C–H stretches of propargyl mercaptan with 4 quanta

In propargyl mercaptan (SMILES C#CCS), with the dihedral C–C–S–H near 60°, take 2 C–H bonds that share their C atom, namely those of the CH₂ group, and no other motion. With Δrᵢ a bond's extension and Morse parameters a = (1.98, 1.96) Å⁻¹, let xᵢ = aᵢΔrᵢ ∈ ℝ, pᵢ = −i∂/∂xᵢ and yᵢ = 1 − exp(−xᵢ). Masses, angles and B3LYP/def2-SVP force constants, rounded, give in cm⁻¹

H = 71.1p₁² + 69.7p₂² − 3.17p₁p₂ + 33600y₁² + 34400y₂² + 490y₁y₂.

With eigenvalues E₀ ≤ E₁ ≤ … counted by multiplicity, enclose the cluster E₁₀ to E₁₄, in which the bonds share 4 quanta. All claims are about this model, not about experiment.

Bounds, including derived ones and the highest Ritz value, are rounded outwards (lower ones down, upper ones up), and the fraction paid for each cross term is rounded up. Percentages come from the printed numbers.

Uncoupled, the Morse levels are 3091.252(v + ½) − 71.1(v + ½)² for bond 1 and 3096.889(v + ½) − 69.7(v + ½)² for bond 2. In products of those states the cluster's diagonal energies are 14004.2 for |40⟩; 14442.2 for |31⟩; 14596.7 for |22⟩; 14467.5 for |13⟩; 14054.7 for |04⟩. Moving one quantum gives elements such as ⟨40|H|31⟩ = −39.2, ⟨31|H|22⟩ = −48.2, ⟨22|H|13⟩ = −48.3 and ⟨13|H|04⟩ = −39.3; for harmonic bonds 1 and 2 with a single quantum it would be −1.585·21.98 + 245/21.98 = −23.7, where 21.98 is the geometric mean of √(33600/71.1) and √(34400/69.7). The eigenvalues of this block are the usual local-mode estimate, and are not bounds.

To count levels, pay for each cross term out of its two squares (2|ab| ≤ a² + b²). That leaves 0.977 of the pᵢ² terms and 0.992 of the yᵢ² terms, so H is at least a sum of Morse oscillators with levels 3043.249(v + ½) − 69.4647(v + ½)² for bond 1 and 3048.799(v + ½) − 68.0969(v + ½)² for bond 2. It gives E₁₀ ≥ 13795.3, which is 204 too low. But it has just 15 states with at most 4 quanta, and the lowest of the others, |50⟩, proves E₁₅ ≥ 16143.9.

That is 1519 above the highest Ritz value in those 15 products, 14625.33, so Temple's inequality, with that Ritz vector's variance, gives E₁₄ ≥ 14615.63. For the other levels it would divide by spacings inside the cluster. Lehmann's method needs only the outer gap: if (H − λ)(H − 16143.9) is negative on a j-dimensional space, then E_(15−j) > λ. The table gives the distance between Lehmann's and Ritz's bounds before rounding (but with their floating-point margins), for three levels and for the widest in the cluster, which is also given relative to the cluster's spread of 623.

quanta in the basis | functions | E₀ | E₁₀ | E₁₄ | widest | widest/spread | time
≤ 4 | 15 | 0.00011 | 4.0 | 9.7 | 9.7 | 1.6% | 20 ms
≤ 6 | 28 | 2.2×10⁻⁶ | 0.81 | 1.1 | 2.0 | 0.32% | 30 ms
≤ 8 | 45 | 3.6×10⁻⁷ | 0.030 | 0.030 | 0.059 | 0.0095% | 40 ms
≤ 10 | 66 | 3.7×10⁻⁷ | 0.0019 | 0.0014 | 0.0022 | 0.00035% | 40 ms

The best enclosures are 3058.79093 ≤ E₀ ≤ 3058.79094 and the following. The last column is the Ritz state's weight on products with all quanta in one bond, uncertified.

level | enclosure | block's eigenvalue | which is | weight
E₁₀ | [13999.1252, 13999.1272] | 14000.62 | too high | 0.99
E₁₁ | [14049.4194, 14049.4213] | 14050.92 | too high | 0.99
E₁₂ | [14422.9913, 14422.9936] | 14424.66 | too high | 0.01
E₁₃ | [14463.3095, 14463.3114] | 14464.96 | too high | 0.01
E₁₄ | [14622.6124, 14622.6139] | 14624.17 | too high | 0.0004

The same calculation encloses the lower clusters. The lowest 2 levels of a cluster span [44.962, 44.963] with 1 quantum, [23.359, 23.360] with 2, [33.383, 33.384] with 3 and [50.292, 50.297] with 4.

Gaps and ratios use the printed bounds unless stated. Intermediate decimals and uncertified values are each rounded from full precision.